Shooting with a truncated series for a Coulomb-plus-linear potential in three dimensions

(a) A particle in three dimensions has H = −∇² + V with V = r/2 − 6/r (ħ²/2m = 1). E₀ is its lowest energy with angular momentum ℓ = 1. Enclose E₀ with a few terms of a Taylor series.
(b) As in (a), with V = 2r − 6/r.

Bounds are rounded outwards (lower ones down, upper ones up). Gaps and percentages come from the rounded numbers as printed.

(a) Writing ψ = rYf(r), with Y a spherical harmonic, makes f a radial function in 5 dimensions, with ∇²f = f″ + 4f′/r and weight r⁴.

Solve (H − E)Pφ = 0 by a series P = Σcₙrⁿ with c₀ = 1, and cut it off, leaving (H − E)Pφ = Rφ. If P > 0 and R ≥ 0, Barta's inequality gives E₀ ≥ E. If R ≤ 0 up to a first zero of P, then Pφ cut off there is a trial state, and E₀ ≤ E.

With E = −5/3 and φ = e^(−2r), n(n + 3)cₙ = (4n − 2)cₙ₋₁ − (7/3)cₙ₋₂ + (1/2)cₙ₋₃. So c₁ = 2/4 = 1/2 and c₂ = (3 − 7/3)/10 = 1/15. Stopping there,
  P = r²/15 + r/2 + 1 > 0
  R = r³/30 + 17r²/180 ≥ 0
so E₀ ≥ −5/3 > −1.667.

With E = −7/5 and φ = e^(−2r), n(n + 3)cₙ = (4n − 2)cₙ₋₁ − (13/5)cₙ₋₂ + (1/2)cₙ₋₃. So c₁ = 2/4 = 1/2, c₂ = (3 − 13/5)/10 = 1/25 and c₃ = (2/5 − 13/10 + 1/2)/18 = −1/45. Stopping there,
  P(8) = 1 + 4 + 64/25 − 512/45 < 0
  −R = r⁴/90 − 7r³/90 + 743r²/4500 = (1/90)r²(r − 7/2)² + 29r²/1000 ≥ 0 up to r = 8
so E₀ ≤ −7/5 = −1.4.

So −1.667 ≤ E₀ ≤ −1.400, a gap of 9.1% of the kinetic energy (2.92). Numerically (uncertified) E₀ ≈ −1.4827. On the same scale the lower bound misses it by 6.3%, and the upper by 2.8%.

(b) With E = −1/2 and φ = e^(−5r/2), n(n + 3)cₙ = (5n − 1)cₙ₋₁ − (23/4)cₙ₋₂ + 2cₙ₋₃. So c₁ = 4/4 = 1 and c₂ = (9 − 23/4)/10 = 13/40. Stopping there,
  P = 13r²/40 + r + 1 > 0
  R = 13r³/20 + 21r²/160 + 4r/5 ≥ 0
so E₀ ≥ −1/2 = −0.5.

With E = 1/4 and φ = e^(−5r/2), n(n + 3)cₙ = (5n − 1)cₙ₋₁ − (13/2)cₙ₋₂ + 2cₙ₋₃. So c₁ = 4/4 = 1, c₂ = (9 − 13/2)/10 = 1/4, c₃ = (7/2 − 13/2 + 2)/18 = −1/18, c₄ = (−19/18 − 13/8 + 2)/28 = −7/288 and c₅ = (−7/12 + 13/36 + 1/2)/40 = 1/144. Stopping there,
  P = r⁵/144 − 7r⁴/288 − r³/18 + r²/4 + r + 1 = (r − 5)²(r³/144 + 77r²/2500 + 7r/125 + 1/25) + 2581r⁴/180000 + 137r³/6000 > 0
  R = r⁶/72 − 3r⁵/32 + 143r⁴/576 = (1/72)r⁴(r − 27/8)² + 415r⁴/4608 ≥ 0
so E₀ ≥ 1/4 = 0.25.

With E = 3/4 and φ = e^(−5r/2), n(n + 3)cₙ = (5n − 1)cₙ₋₁ − 7cₙ₋₂ + 2cₙ₋₃. So c₁ = 4/4 = 1, c₂ = (9 − 7)/10 = 1/5 and c₃ = (14/5 − 7 + 2)/18 = −11/90. Stopping there,
  P(5) = 1 + 5 + 5 − 275/18 < 0
  −R = 11r⁴/45 − 113r³/90 + 31r²/18 = (11/45)r²(r − 113/44)² + 871r²/7920 ≥ 0 up to r = 5
so E₀ ≤ 3/4 = 0.75.

So 0.25 ≤ E₀ ≤ 0.75, a gap of 12% of the kinetic energy (4.25). Numerically (uncertified) E₀ ≈ 0.440. On the same scale the lower bounds −0.50 and 0.25 miss it by 22% and 4.5%, and the upper by 7.3%.